Magnetization steps of spins 1/2 on a cube with a bridging site beside each edge

All 20 sites have spin s = 1/2. H = Σ J Sᵢ·Sⱼ over 36 bonds:
J = 3 on 1–2, 1–4, 1–6, 2–3, 2–7, 3–4, 3–8, 4–5, 5–6, 5–8, 6–7, 7–8
J = 2 on 1–9, 1–10, 1–11, 2–9, 2–12, 2–13, 3–12, 3–14, 3–15, 4–10, 4–14, 4–16, 5–16, 5–17, 5–18, 6–11, 6–17, 6–19, 7–13, 7–19, 7–20, 8–15, 8–18, 8–20
Bound the lowest energy E(S) of each total spin. With M the total Sᶻ, which M are provably the ground state's in H − hM?

Bounds on E(S) are rounded outwards (lower ones down, upper ones up). Gaps, steps and percentages come from the printed numbers.

The polarized state has E(10) = 12×0.75 + 24×0.5 = 21. A magnon Σ uᵢS⁻ᵢ lowers this by ε if εuᵢ = Σⱼ J sⱼ(uᵢ − uⱼ). Here Σⱼ J sⱼ is 7.5 on {1…8} and 2 on {9…20}, which leads to ε(ε − 2)⁵(ε − 5)(ε − 12)(ε² − 8ε + 8)³(ε² − 11ε + 16)³ = 0. The largest ε is 12. Magnons are bosons whose hard cores and SᶻSᶻ repulsion (J > 0) only raise the energy, so E(10 − k) ≥ 21 − 12k, and ε is the saturation field. A mode with this ε has u = 1 on {1,3,5,7} and −1 on {2,4,6,8}, and 0 elsewhere.

For S = 6, split H − 6M into solvable pieces and their symmetry images, whose minima add up to a lower bound. S(A) sums the spins on the sites A, and a ⊗ b → c gives the sizes of two spins and of their sum. M′ is a piece's own M:
  1.1 S₁·S(2,4,6) is least at 1/2 ⊗ 3/2 → 1: 1.1×(−1.25) = −1.375 [8 images]
  1.2 S₁·S(9,10,11) − 2.4M′ is least at 1/2 ⊗ 3/2 → 1: 1.2×(−1.25) − 2.4×1 = −3.9 [8 images]
  0.4 S(1,2,9)² − 1.2M′ is least at spin 1/2: 0.4×0.75 − 1.2×(1/2) = −0.3 [12 images]
Bonds in several pieces get their full J: 2×1.1 + 0.8 = 3 on 1–2; 1.2 + 0.8 = 2 on 1–9 (and bonds equivalent by symmetry). The pieces' fields total 2.4 + 3×1.2 = 6 on 1…8; 2×2.4 + 1.2 = 6 on 9…20. Subtract the squares' s(s+1) terms, 10.8. The sum is −8×1.375 − 8×3.9 − 12×0.3 − 10.8 = −56.6, so at M = S, E(S) ≥ −56.6 + 6S.

A moment bound minimizes ⟨H⟩ requiring only ⟨O†O⟩ ≥ 0 for spin polynomials O of a given degree (at degree 3, scalars and vectors on connected sites), and that S² acts as S(S+1) in the moments used. From degree 2 it also uses two facts about a sector's lowest state: ⟨[H, Sᵢ·Sⱼ×Sₖ]⟩ = 0, and ⟨[O, [H, O]]⟩ ≥ 0 for O = Σ c Sᵢ·Sⱼ. At S = 6 the sizes are 10 (<0.1 s), 375 (1 s) and 1357 (8 s) moments. Certified bounds on E(S), with the pieces retuned for each S:
S | multiplets | magnons ≥ | pieces ≥ | degree 1 ≥ | degree 2 ≥ | degree 3 ≥ | trial ≤
9 | 19 | 9.000 | 9.000 | −30.783 | 8.999 | 8.999 | 9.000
8 | 170 | −3.000 | −3.000 | −32.818 | −1.395 | −1.312 | −1.309
7 | 950 | −15.000 | −13.500 | −33.001 | −9.543 | −9.313 | −9.228
6 | 3705 | −27.000 | −20.600 | −33.001 | −15.439 | −15.218 | −15.114
5 | 10,659 | −39.000 | −23.000 | −33.001 | −17.589 | −16.859 | −16.421
4 | 23,256 | −51.000 | −23.000 | −33.001 | −18.480 | −17.614 | −16.651
3 | 38,760 | −63.000 | −23.000 | −33.001 | −18.808 | −17.961 | −16.933
2 | 48,450 | −75.000 | −23.000 | −33.001 | −18.897 | −18.083 | −17.072
1 | 41,990 | −87.000 | −23.000 | −33.001 | −18.917 | −18.104 | −17.142
0 | 16,796 | −99.000 | −23.000 | −33.001 | −18.914 | −18.102 | −17.305

Relative to the spectrum's width, about 21 + 17.305 = 38.305, the worst gaps to the trial energies are 213% for magnons (at S = 0), 17% for pieces (at S = 5), 104% for degree 1 (at S = 9), 4.9% for degree 2 (at S = 3) and 2.7% for degree 3 (at S = 3).

M = S is lowest wherever its trial energy − hS is below the lower bound − hS′ of every other spin S′. That proves these steps below saturation:
  M = 5 between h = −16.421 + 17.614 = 1.193 and −15.218 + 16.421 = 1.203
  M = 6 between h = −15.114 + 16.859 = 1.745 and −9.313 + 15.114 = 5.801
  M = 7 between h = −9.228 + 15.218 = 5.99 and −1.312 + 9.228 = 7.916
  M = 8 between h = −1.309 + 9.313 = 8.004 and 9 + 1.309 = 10.309
  M = 9 between h = 9 + 1.312 = 10.312 and 21 − 9 = 12
The widest of these, at 3/5 of the full M, spans 34% of the saturation field. The table leaves M = 0, 1, 2, 3 and 4 undecided.